Stretching zero-point energy of diiodoarsine

Consider the 3 bonds of diiodoarsine (SMILES I[AsH]I), leaving out all other motion: 1 and 2 are As–I (2.588 Å, a = 1.33 Å⁻¹); 3 is As–H (1.529 Å, a = 1.56 Å⁻¹). With Δrᵢ a bond's extension and aᵢ its Morse parameter, let xᵢ = aᵢΔrᵢ ∈ ℝ, pᵢ = −i∂/∂xᵢ and yᵢ = 1 − exp(−xᵢ). Wilson's kinetic matrix and B3LYP/def2-TZVPP force constants, rounded and without couplings under 0.4%, give symmetric matrices g and f. In cm⁻¹, H = p·gp + y·fy, with

p·gp = 0.633(p₁² + p₂²) + 41.3p₃² − 0.2p₁p₂ − 0.05(p₁p₃ + p₂p₃),
y·fy = 20200(y₁² + y₂²) + 28300y₃² + 4700y₁y₂.

Bound its lowest eigenvalue E. All claims are about this model, not about experiment.

Bounds, including any figure marked "at least", are rounded outwards (lower ones down, upper ones up); within lower bounds, ε and d·η/2 are rounded up, and the bonds' energies down, while the full N is shrunk slightly. The percentages below come from the printed numbers.

Uncoupled, each bond would be a Morse oscillator with energy √(gᵢᵢfᵢᵢ) − gᵢᵢ/4, in all 2·112.920 + 1070.781 = 1296.621. Since |2gᵢⱼpᵢpⱼ| ≤ ε(gᵢᵢpᵢ² + gⱼⱼpⱼ²) for ε = |gᵢⱼ|/√(gᵢᵢgⱼⱼ), and likewise for f, paying for the cross terms leaves the shares (0.837, 0.837, 0.99) of the gᵢᵢ and (0.883, 0.883, 1) of the fᵢᵢ. So E ≥ 2·97.07 + 1065.46 = 1259.6, and with one quantum in bond 1 the next level is at least 1452.97.

Completing a square with any vector field F(x) gives p·gp ≥ div F − F·g⁻¹F. Take F = N(y − η) for a matrix N with diagonal d, so that div F = Σdᵢ(1 − yᵢ), and put η = f⁻¹d/2. What remains is a quadratic form, and

E ≥ tr N − d·η/2 whenever f − Nᵀg⁻¹N ⪰ 0.

For N = diag(108.7, 108.7, 1079.2) that matrix has the pivots 1060, 624, 4.78, and E ≥ 1296.6 − 10.56. The choice N = √(gf) makes the matrix vanish. Its trace is half the sum of the harmonic frequencies 219.3, 228.8, 2162.2, which before their rounding is at least 1305.1205. It has d = (112.01, 112.01, 1081.11) and η = (0.00248, 0.00248, 0.0191), whose unrounded values give d·η/2 ≤ 10.6032. A rounded version that passes the test exactly is N = [112, −2.38, −0.59; −2.38, 112, −0.59; −0.47, −0.47, 1081.08], which gives 1294.477.

From above, take the product of exp(−bᵢ(1 − mᵢ)xᵢ + bᵢyᵢ), with b = (178.6, 178.6, 26.18) and means ⟨y⟩ = m = (0.00251, 0.00251, 0.0191). Its energy is 643.06 (kinetic) + 642.98 (variances) + 10.61 (m·fm). Ritz's method multiplies it by polynomials in y. Each distance below is to the best opposite bound, 1294.519572 or 1294.519621, relative to the anharmonic correction 10.6032.

method | bound | distance | time
N diagonal | ≥ 1286.04 | 80% | 20 ms
N full (9 entries) | ≥ 1294.5173 | 0.022% | 5 ms
degree 0 (1 function) | ≤ 1296.7 | 21% | 20 ms
degree 2 (10 functions) | ≤ 1294.544 | 0.23% | 20 ms
degree 4 (35 functions) | ≤ 1294.51996 | 0.0037% | 20 ms
degree 6 (84 functions) | ≤ 1294.519621 | 0.00046% | 20 ms

Temple's inequality, with the variance 0.007603 at degree 6 and the next level's bound 1452.97, gives E ≥ 1294.519572. That beats the full N. So 1294.519572 ≤ E ≤ 1294.519621 for diiodoarsine, and the uncoupled value is too high by at least 2.1.

Forcing some entries of N to zero, and maximizing its trace again, shows what the 2 kinds of pair with the largest |NᵢⱼNⱼᵢ| are worth; the loss is the fall in the lower bound. Couplings are relative to the geometric mean of the diagonal, and the correlation of the y's is the Ritz state's.

pairs | bonds | in g | in f | correlation | loss
(1,2) | As–I, As–I | −0.158 | 0.116 | −0.137 | 4.7
(1,3) (2,3) | As–I, As–H | −0.005 | 0 | −0.001 | 2.6

For other masses, recalculate the full N, and the Ritz value at degree 6 with b and m adapted to the new g. A deuteron on bond 3 makes g₃₃ = 20.96 and 988.6678 ≤ E ≤ 988.6702.

Gaps and ratios use the printed bounds unless stated. Intermediate decimals and uncertified values are each rounded from full precision. The final lower bound is from Temple's inequality. The rounded N that is printed proves less.